A particle in a wavy disc with the harmonics 2, 4 and 6

A hard wall follows (ρ cos t, ρ sin t), with ρ = 1 + 0.1 cos 2t − 0.05 cos 4t + 0.05 cos 6t. Bound the lowest eigenvalue λ of the continuum −∇² inside.

Bounds, including those on the sums u and v, are rounded outwards (lower ones down, upper ones up). Percentages come from the printed bounds.

The area is 1.0075π, so Faber–Krahn gives λ ≥ 5.740. In polar coordinates, these two sums solve −∇²ψ = k²ψ exactly, for k = 2.4 and 2.52:

u = J₀(2.4r) + 0.31 J₂(2.4r) cos 2θ − 1.4 J₄(2.4r) cos 4θ + 23 J₆(2.4r) cos 6θ − 160 J₈(2.4r) cos 8θ
v = J₀(2.52r) + 0.43 J₂(2.52r) cos 2θ − 1.3 J₄(2.52r) cos 4θ + 17 J₆(2.52r) cos 6θ − 97 J₈(2.52r) cos 8θ

Along the part of the wall that symmetry doesn't repeat, with each term rounded to four decimals and left out if that gives zero:

t | r | u on the wall | v on the wall
0° | 1.100 | −0.1154 + 0.1437 − 0.1236 + 0.1312 − 0.0301 = 0.0058 | −0.1734 + 0.2045 − 0.1343 + 0.1266 − 0.0264 = −0.0030
7.5° | 1.089 | −0.1028 + 0.1379 − 0.1035 + 0.0876 − 0.0139 = 0.0053 | −0.1613 + 0.1966 − 0.1125 + 0.0846 − 0.0122 = −0.0048
15° | 1.062 | −0.0719 + 0.1215 − 0.0550 + 0.0115 = 0.0061 | −0.1314 + 0.1740 − 0.0599 + 0.0101 = −0.0072
22.5° | 1.035 | −0.0408 + 0.0973 − 0.0664 + 0.0190 = 0.0091 | −0.1011 + 0.1399 − 0.0643 + 0.0167 = −0.0088
30° | 1.025 | −0.0283 + 0.0682 + 0.0489 − 0.0888 + 0.0088 = 0.0088 | −0.0888 + 0.0982 + 0.0534 − 0.0860 + 0.0077 = −0.0155
37.5° | 1.034 | −0.0390 + 0.0356 + 0.0872 − 0.0659 − 0.0094 = 0.0085 | −0.0993 + 0.0511 + 0.0952 − 0.0638 − 0.0082 = −0.0250
45° | 1.050 | −0.0583 + 0.1061 − 0.0211 = 0.0267 | −0.1182 + 0.1157 − 0.0186 = −0.0211
52.5° | 1.053 | −0.0615 − 0.0361 + 0.0927 + 0.0729 − 0.0108 = 0.0572 | −0.1214 − 0.0517 + 0.1010 + 0.0705 − 0.0095 = −0.0111
60° | 1.025 | −0.0283 − 0.0682 + 0.0489 + 0.0888 + 0.0088 = 0.0500 | −0.0888 − 0.0982 + 0.0534 + 0.0860 + 0.0077 = −0.0399
67.5° | 0.965 | 0.0474 − 0.0913 + 0.0448 + 0.0110 = 0.0119 | −0.0135 − 0.1325 + 0.0435 + 0.0097 = −0.0928
75° | 0.888 | 0.1484 − 0.1024 − 0.0299 + 0.0029 = 0.0190 | 0.0889 − 0.1499 − 0.0329 + 0.0026 = −0.0913
82.5° | 0.825 | 0.2358 − 0.1043 − 0.0397 − 0.0184 − 0.0016 = 0.0718 | 0.1789 − 0.1537 − 0.0439 − 0.0180 − 0.0014 = −0.0381
90° | 0.800 | 0.2702 − 0.1037 − 0.0411 − 0.0219 − 0.0026 = 0.1009 | 0.2147 − 0.1533 − 0.0455 − 0.0214 − 0.0023 = −0.0078

A fine grid with a bound on the second derivative proves u ≥ 0.0052 and v ≤ −0.0029 on the whole wall. As v(0) = 1, a nodal domain of v lies inside, so λ ≤ 2.52² = 6.3504. If u were negative somewhere inside, that nodal domain would have the level 2.4², and so by Faber–Krahn an area of at least 1.004π. For r ≤ 0.1, |Jₘ(x)| ≤ (x/2)ᵐ/m! gives u ≥ J₀(0.24) − 0.003 > 0. The remaining area 0.9975π is too small. So u is positive, and by Barta λ ≥ 2.4² = 5.76. Linear programs for the coefficients, which must leave a margin for the gaps in the grid, give:

highest order | lower | upper | gap/upper | time
0 | 4.77 | 9.04 | 47% | 0.2 s
2 | 5.12 | 6.92 | 26% | 0.4 s
4 | 5.23 | 6.78 | 23% | 0.4 s
8 | 5.82 | 6.27 | 7.2% | 0.4 s
14 | 5.94 | 6.15 | 3.4% | 0.6 s
22 | 5.997 | 6.087 | 1.5% | 1.0 s
34 | 6.015 | 6.069 | 0.89% | 1.6 s

The best lower bound, 6.015, beats Faber–Krahn by 4.8%.